Counting the levels of a potential that changes its power

In the continuum in three dimensions, H = −∇² + V(r) (ħ = 1, mass ½), with V(r) = 30r²/(1 + r). For E = 50, 40 and 28, limit the number N(ℓ) of levels below E with angular momentum ℓ, and the total Σ(2ℓ + 1)N(ℓ).

Limits and their constants are rounded outwards to the digits shown (lower ones down, upper ones up), before being turned into whole counts. The tables' limits and the percentages come from the printed numbers.

In t = ln r, N(ℓ) counts the levels of −d²/dt² − q below −λ², where λ = ℓ + ½ and q = r²(E − V). At E = 50, q = 50r² − 30r⁴/(1 + r), which peaks at r ≈ 1.6 and vanishes at 2.37. As q ≤ 52.39 ≤ 7.5², only ℓ ≤ 6 can count (Hardy). Each nodal interval needs its own share of ∫q₊^p dt, where q₊ = max(q, 0) (Bargmann for p = 1, otherwise Glaser–Martin–Grosse–Thirring):
∫q₊ dt ≈ 56.903, times 1/2, gives N ≤ 28.46/λ
∫q₊² dt ≈ 2011.3, times 3/16, gives N ≤ 377.2/λ³
∫q₊⁴ dt ≈ 3810770, times 945/8192, gives N ≤ 439600/λ⁷
∫√q₊ dt ≈ 12.135, times 2/π, gives N ≤ 7.73, as V is monotonic (Calogero–Cohn)
Solvable wells in t, with y ∝ r^b, give both limits. Morse's c + A(2y − y²) has ⌈(√A − √(λ² − c))/|b| − ½⌉ levels. A negative count means none. Interval arithmetic proves:
(a) Aimed at ℓ = 0, y = (r/1.6)² allows q ≥ 52(2y − y²), so N ≥ ⌈3.105 − λ/2⌉.
(b) Aimed at ℓ = 0, y = (r/1.6)^(3/2) allows q ≤ 53(2y − y²), so N ≤ ⌈4.354 − 2λ/3⌉.
The table has the three integral limits that depend on λ, which are to be rounded down, and the lettered ones, which are to be rounded up. Then come the range that all the limits prove, Calogero and Cohn's included, and the true N from a validated node count.
ℓ | p=1 | p=2 | p=4 | (a) | (b) | proved | N
0 | 56.92 | 3020 | 56300000 | 2.85 | 4.03 | 3–5 | 4
1 | 18.98 | 112 | 25800 | 2.35 | 3.36 | 3–4 | 3
2 | 11.4 | 24.2 | 721 | 1.85 | 2.69 | 2–3 | 3
3 | 8.14 | 8.80 | 68.4 | 1.35 | 2.03 | 2–3 | 2
4 | 6.33 | 4.14 | 11.8 | 0.85 | 1.36 | 1–2 | 2
5 | 5.18 | 2.27 | 2.89 | 0.35 | 0.69 | 1 | 1
6 | 4.38 | 1.38 | 0.90 | −0.15 | 0.03 | 0 | 0
The total, 71, is bracketed by 3 + 9 + 10 + 14 + 9 + 11 = 56 and 5 + 12 + 15 + 21 + 18 + 11 = 82. For ℓ ≤ 6, Bargmann alone allows 382, and all the integrals 170. Numerically, as λ rises from ½, N drops at λ ≈ 0.72, 2.65, 4.51 and 6.34. These have Σλ ≈ 14.22 and Σλ³ ≈ 365.6, which are 50% and 97% of their Lieb–Thirring limits, 28.46 and 377.2.

At E = 40, q = 40r² − 30r⁴/(1 + r), which peaks at r ≈ 1.4 and vanishes at 2.00. As q ≤ 30.5 ≤ 6.5², only ℓ ≤ 5 can count. The integrals are about 32.958, 677.93, 435340 and 9.2200, so N ≤ 16.48/λ, 127.2/λ³, 50220/λ⁷ and 5.87.
(a) Aimed at ℓ = 0, y = (r/1.3)² allows q ≥ −0.1 + 30(2y − y²), so N ≥ ⌈2.238 − √(λ² + 0.1)/2⌉.
(b) Aimed at ℓ = 0, y = (r/1.4)^(3/2) allows q ≤ 31(2y − y²), so N ≤ ⌈3.212 − 2λ/3⌉.
ℓ | p=1 | p=2 | p=4 | (a) | (b) | proved | N
0 | 32.96 | 1020 | 6430000 | 1.94 | 2.88 | 2–3 | 3
1 | 10.99 | 37.7 | 2940 | 1.47 | 2.22 | 2–3 | 2
2 | 6.60 | 8.15 | 82.3 | 0.97 | 1.55 | 1–2 | 2
3 | 4.71 | 2.97 | 7.81 | 0.48 | 0.88 | 1 | 1
4 | 3.67 | 1.40 | 1.35 | −0.02 | 0.22 | 0–1 | 1
5 | 2.997 | 0.77 | 0.33 | −0.52 | −0.45 | 0 | 0
The total, 35, is bracketed by 2 + 6 + 5 + 7 = 20 and 3 + 9 + 10 + 7 + 9 = 38.

At E = 28, q = 28r² − 30r⁴/(1 + r), which peaks at r ≈ 1.0 and vanishes at 1.54. As q ≤ 13.09 ≤ 4.5², only ℓ ≤ 3 can count. The integrals are about 14.019, 123.58, 14595 and 5.9970, so N ≤ 7.010/λ, 23.18/λ³, 1684/λ⁷ and 3.82.
(a) Aimed at ℓ = 0, y = r² allows q ≥ 12(2y − y²), so N ≥ ⌈1.232 − λ/2⌉.
(b) Aimed at ℓ = 2, y = (r/1.1)^(3/2) allows q ≤ 0.25 + 13(2y − y²), so N ≤ ⌈1.904 − 2√(λ² − 0.25)/3⌉ for λ² > 0.25.
(c) Aimed at ℓ = 0, y = (r/0.99)^(3/2) allows q ≤ 14(2y − y²), so N ≤ ⌈1.995 − 2λ/3⌉.
ℓ | p=1 | p=2 | p=4 | (a) | (b) | (c) | proved | N
0 | 14.1 | 186 | 216000 | 0.98 | none | 1.67 | 1–2 | 2
1 | 4.68 | 6.87 | 98.6 | 0.48 | 0.97 | 0.995 | 1 | 1
2 | 2.81 | 1.49 | 2.76 | −0.02 | 0.28 | 0.33 | 0–1 | 1
3 | 2.01 | 0.55 | 0.27 | −0.52 | −0.40 | −0.33 | 0 | 0
The total, 10, is bracketed by 1 + 3 = 4 and 2 + 3 + 5 = 10.